Ground-state energy in 6 dimensions of jellium with the Riesz repulsion 1/r²

Identical classical particles lie in 6 dimensions at mean density 1, with the pair energy v(r) = 1/r². A uniform neutralizing background removes the k = 0 Fourier component. Bound e₀, the infimum of the energy per particle e over all periodic configurations, with any cell and any number of particles in it.

Bounds are rounded outwards (lower ones down, upper ones up). Gaps come from the printed bounds, and shares of the slack are rounded so that they add up.

The potential is a mixture of Gaussians, v = ∫ exp(−τr²) dμ with dμ = dτ. Each is positive and has a positive transform, so it contributes at least the larger of 0 and [(π/τ)³ − 1]/2, before the background is subtracted. So split v at τ = π into the narrow part s = exp(−πr²)/r² and the wide part w, with ŵ(k) = ∫₀^π (π/τ)³ exp(−π²k²/τ) dμ. Poisson summation gives
e = b + ½ Σ n s(r) + ½ Σ m ŵ(k),
where n is the mean number of partners at distance r, m ≥ 0 is the Bragg intensity at |k| > 0 (1 for each reciprocal vector of a lattice), and transforms use exp(−2πik·x). Both sums are nonnegative, as in Onsager's argument, so e₀ ≥ b = [−ŝ(0) − w(0)]/2 ≈ (−1.5708 − 3.14159)/2, which rounds down to −2.35620.

The lowest six of 8 crystals, with both sums taken over all shells and their tails bounded:
crystal | first two r (n) | ½ Σ n s | first two k (m) | ½ Σ m ŵ | e, at most
E₆* | 1.265 (54), 1.55 (72) | 0.1183 | 1.29 (72), 1.825 (270) | 0.1389 | −2.0990
E₆ | 1.29 (72), 1.825 (270) | 0.1167 | 1.265 (54), 1.55 (72) | 0.1413 | −2.0982
D₆⁺ | 1.225 (32), 1.414 (60) | 0.12441 | 1.225 (32), 1.414 (60) | 0.14925 | −2.0825
D₆* | 1.122 (12), 1.375 (64) | 0.140174 | 1.26 (60), 1.782 (252) | 0.156933 | −2.0590
D₆ | 1.26 (60), 1.782 (252) | 0.13088 | 1.122 (12), 1.375 (64) | 0.17124 | −2.0540
A₆* | 1.089 (14), 1.406 (42) | 0.1739 | 1.203 (42), 1.701 (210) | 0.1932 | −1.9891

The sums can't both be small. For any radial Schwartz function g, Σ n g(r) − Σ m ĝ(k) = ĝ(0) − g(0), so g ≤ s and ĝ ≥ −ŵ give Cohn and Kumar's bound e₀ ≥ b + [ĝ(0) − g(0)]/2. One shell, the same in r and k, satisfies this identity for every cubic in x = πr² times e⁻ˣ if 2x² − 15x + 20 = 0 and n = m = eˣ/((2/3)x − 1). The larger root is x = 5.766, so r = 1.3547 and n = 112.2. A cubic can thus gain at most (112.2/2)(0.001707 + 0.002004), which rounds up to 0.209. With x = πr² and y = πk², the transform takes x, x², x³ times e⁻ˣ to 3 − y, 12 − 8y + y², 60 − 60y + 15y² − y³ times e⁻ʸ. So
g = (−0.275 + 0.0206x + 0.0831x² − 0.0108x³) e⁻ˣ has
ĝ = (0.136 − 0.0374y − 0.0789y² + 0.0108y³) e⁻ʸ.
Interval arithmetic proves both inequalities for this pair, which gains 0.2055: e₀ ≥ −2.151.

Optimized polynomials, verified in the same way. Gaps are relative to the correlation energy, 2.099, by which the upper bound undercuts the 0 of uncorrelated particles. The shells (uncertified) are the first with a weight over 0.001 in the relaxed optimum, the cheapest n, m ≥ 0 that obey Poisson's formula to that degree. No configuration need have them.
degree | r (n) | k (m) | lower bound | gap | seconds
3 | 1.355 (112) | 1.355 (112) | −2.1480 | 2.3% | 0.07
7 | 1.321 (89), 2 (670) | 1.321 (89), 2 (670) | −2.1241 | 1.2% | 0.09
11 | 1.317 (86.1), 1.957 (518) | 1.317 (86.1), 1.957 (518) | −2.1210 | 1.0% | 0.09
19 | 1.315 (85.3), 1.943 (470) | 1.315 (85.3), 1.943 (470) | −2.1202 | 1.0% | 0.1
31 | 1.315 (85.3), 1.942 (467) | 1.315 (85.3), 1.942 (467) | −2.1201 | 1.0% | 0.2
So −2.1201 ≤ e₀ ≤ −2.0990.

On the E₆* crystal, the slack n (s − g)/2 or m (ŵ + ĝ)/2 of the last g is shared as 20.5% at r = 1.265, 53.6% at r = 1.55, 1.5% at r = 2.001, 6.2% at k = 1.29, 12.7% at k = 1.825, 2.8% at k = 2.235 and 2.7% farther out.

With the g of degree 31, Σ n (s − g) is at most twice the gap of 0.0211 in any configuration at least as good as the best crystal here. For r ≤ 1.05, s − g ≥ 0.016, so a particle averages at most 2.7 partners there, where an ideal gas has 6.9.